The best order of 7 unequal ions on a ring

7 classical particles move on a circle of radius 1: 1 of kind A (charge q = 1), 1 of kind B (charge q = 2), 2 of kind C (charge q = 3), 2 of kind D (charge q = 4) and 1 of kind E (charge q = 9). A pair at chord distance r adds qq′/r. Find the order in the ground state, and enclose its energy E₀.

Bounds, including the cost of other orders, are rounded outwards (lower ones down, upper ones up), and the closest rival's energy down and its slack up. Percentages come from the printed bounds.

Clusters first. Each pair is best off diametrically opposite, which gives AB 1 × 1, AC 2 × 1.5, AD 2 × 2, AE 1 × 4.5, BC 2 × 3, BD 2 × 4, BE 1 × 9, CC 1 × 4.5, CD 4 × 6, CE 2 × 13.5, DD 1 × 8, DE 2 × 18. So E₀ ≥ 135. The sum of a triple's three such pair energies has the minimum (certified as below) ABC 6.228 (×2), ABD 7.859 (×2), ABE 15.824 (×1), ACC 8.437 (×1), ACD 10.611 (×4), ACE 21.231 (×2), ADD 13.321 (×1), ADE 26.573 (×2), BCC 12.079 (×1), BCD 14.893 (×4), BCE 28.524 (×2), BDD 18.276 (×1), BDE 34.671 (×2), CCD 19.019 (×2), CCE 35.587 (×1), CDD 23.051 (×2), CDE 42.503 (×4), DDE 50.162 (×1). Each pair lies in 5 triples, and dividing the total by 5 gives E₀ ≥ 152.00. The 35 clusters of 4, divided by 10, give 165.64. The 21 clusters of 5, divided by 10, give 177.18.

In a fixed cyclic order a pair's angle θ stays between 0 and 2π, and with r = 2 sin(θ/2) its energy has a second derivative of at least (1/8)qq′. Under shifts δ with Σqδ = 0, the pairs' Taylor terms ½ × (1/8)qq′(δ − δ′)² add up to (13/8)Σqδ², as Σq = 26. So trial angles with net torques G (per radian) bound their whole order by E ≥ E_trial − Σ (2/13)G²/q. Take ACDCDBE at 0, 35.7, 87.6, 139.4, 191.3, 238.5, 303.9 degrees. For each later particle, a row gives the distance, the pair energy and the torque on that particle, each calculated from the angles.
A₁ | 0.613, 4.893548, 7.59802 | 1.384, 2.889576, 1.50661 | 1.876, 1.599336, 0.29581 | 1.99, 2.009764, −0.09941 | 1.745, 1.146137, −0.32093 | 0.94, 9.569543, −8.97993
C₂ | 0.875, 13.711571, 14.08763 | 1.573, 5.722306, 2.24747 | 1.955, 6.138636, 0.66361 | 1.961, 3.060378, −0.30854 | 1.436, 18.798922, −9.10871
D₃ | 0.874, 13.736207, 14.1443 | 1.573, 10.172988, 3.99549 | 1.936, 4.132535, 0.5363 | 1.9, 18.942498, −3.10483
C₄ | 0.875, 13.711571, 14.08763 | 1.522, 3.942324, 1.68056 | 1.982, 13.624447, 0.9271
D₅ | 0.801, 9.991282, 11.43457 | 1.664, 21.635808, 7.21465
B₆ | 1.08, 16.659253, 12.97473
particle | G | slack
A₁ | −0.00017 | 4.45×10⁻⁹
C₂ | 0.01656 | 1.41×10⁻⁵
D₃ | 0.02298 | 2.03×10⁻⁵
C₄ | −0.00771 | 3.05×10⁻⁶
D₅ | −0.0019 | 1.39×10⁻⁷
B₆ | 0.04723 | 0.000172
E₇ | −0.07699 | 0.000101
The rows' pair energies sum to 22.107904 + 47.431813 + 46.984228 + 31.278342 + 31.62709 + 16.659253. The minimum for ACDCDBE is therefore in [196.08831, 196.08863].

trial for ACDCDBE | lower | upper | gap/E₀
equal spacing | 177 | 199 | 11%
equilibrium rounded to 5° | 194.9 | 196.3 | 0.71%
equilibrium rounded to 1° | 196.022 | 196.097 | 0.038%
equilibrium rounded to 0.1° | 196.08831 | 196.08863 | 0.00016%
Measured from the final upper bound, the cluster bounds leave 31%, 22%, 16% and 9.6%.

The closest rival, ACDDCBE, taken at 0, 35.8, 87.8, 144.9, 196.8, 239, 303.9, has the torques 0.032, −0.081, 0.073, 0.009, −0.01, 0.043, −0.065, so it can't go below its energy less its slack, 196.1010 − 0.0010 = 196.1. Certifying all 90 orders (up to rotation and reflection) at their equilibria, in interval arithmetic, took 0.1 s. The table has the lowest 14 and the highest two.
rank | order | spacings, each to the nearest degree | E, at least
1 | ACDCDBE | 36, 52, 52, 52, 47, 65, 56 | 196.08858
2 | ACDDCBE | 36, 52, 57, 52, 42, 65, 56 | 196.1009
3 | ADCDCBE | 41, 52, 52, 52, 42, 65, 57 | 196.1011
4 | ACCDDBE | 36, 47, 52, 57, 47, 65, 56 | 196.1159
5 | ADCCDBE | 40, 52, 47, 52, 47, 65, 57 | 196.1182
6 | ADDCCBE | 41, 57, 52, 47, 42, 65, 57 | 196.1401
7 | ADBDCCE | 40, 46, 46, 52, 48, 72, 57 | 196.219
8 | ACDDBCE | 36, 52, 57, 46, 42, 72, 56 | 196.225
9 | ACDBDCE | 36, 52, 46, 46, 53, 72, 56 | 196.225
10 | ADCDBCE | 41, 52, 52, 46, 42, 72, 57 | 196.229
11 | ABDDCCE | 30, 46, 57, 52, 48, 72, 55 | 196.241
12 | ABDCDCE | 30, 46, 52, 52, 53, 72, 55 | 196.249
13 | ADBECCD | 38, 47, 65, 72, 48, 52, 38 | 196.278
14 | ACBDDCE | 35, 41, 45, 57, 53, 73, 56 | 196.283
89 | ABDEDCC | 28, 45, 78, 79, 52, 46, 32 | 197.017
90 | ABCDEDC | 28, 40, 52, 78, 78, 52, 32 | 197.088
The first equilibrium's energy is at most 196.08859. So 196.08858 ≤ E₀ ≤ 196.08859, and the ground state is ACDCDBE. Any inequivalent order costs at least 0.012 more, about 0.0061% of E₀.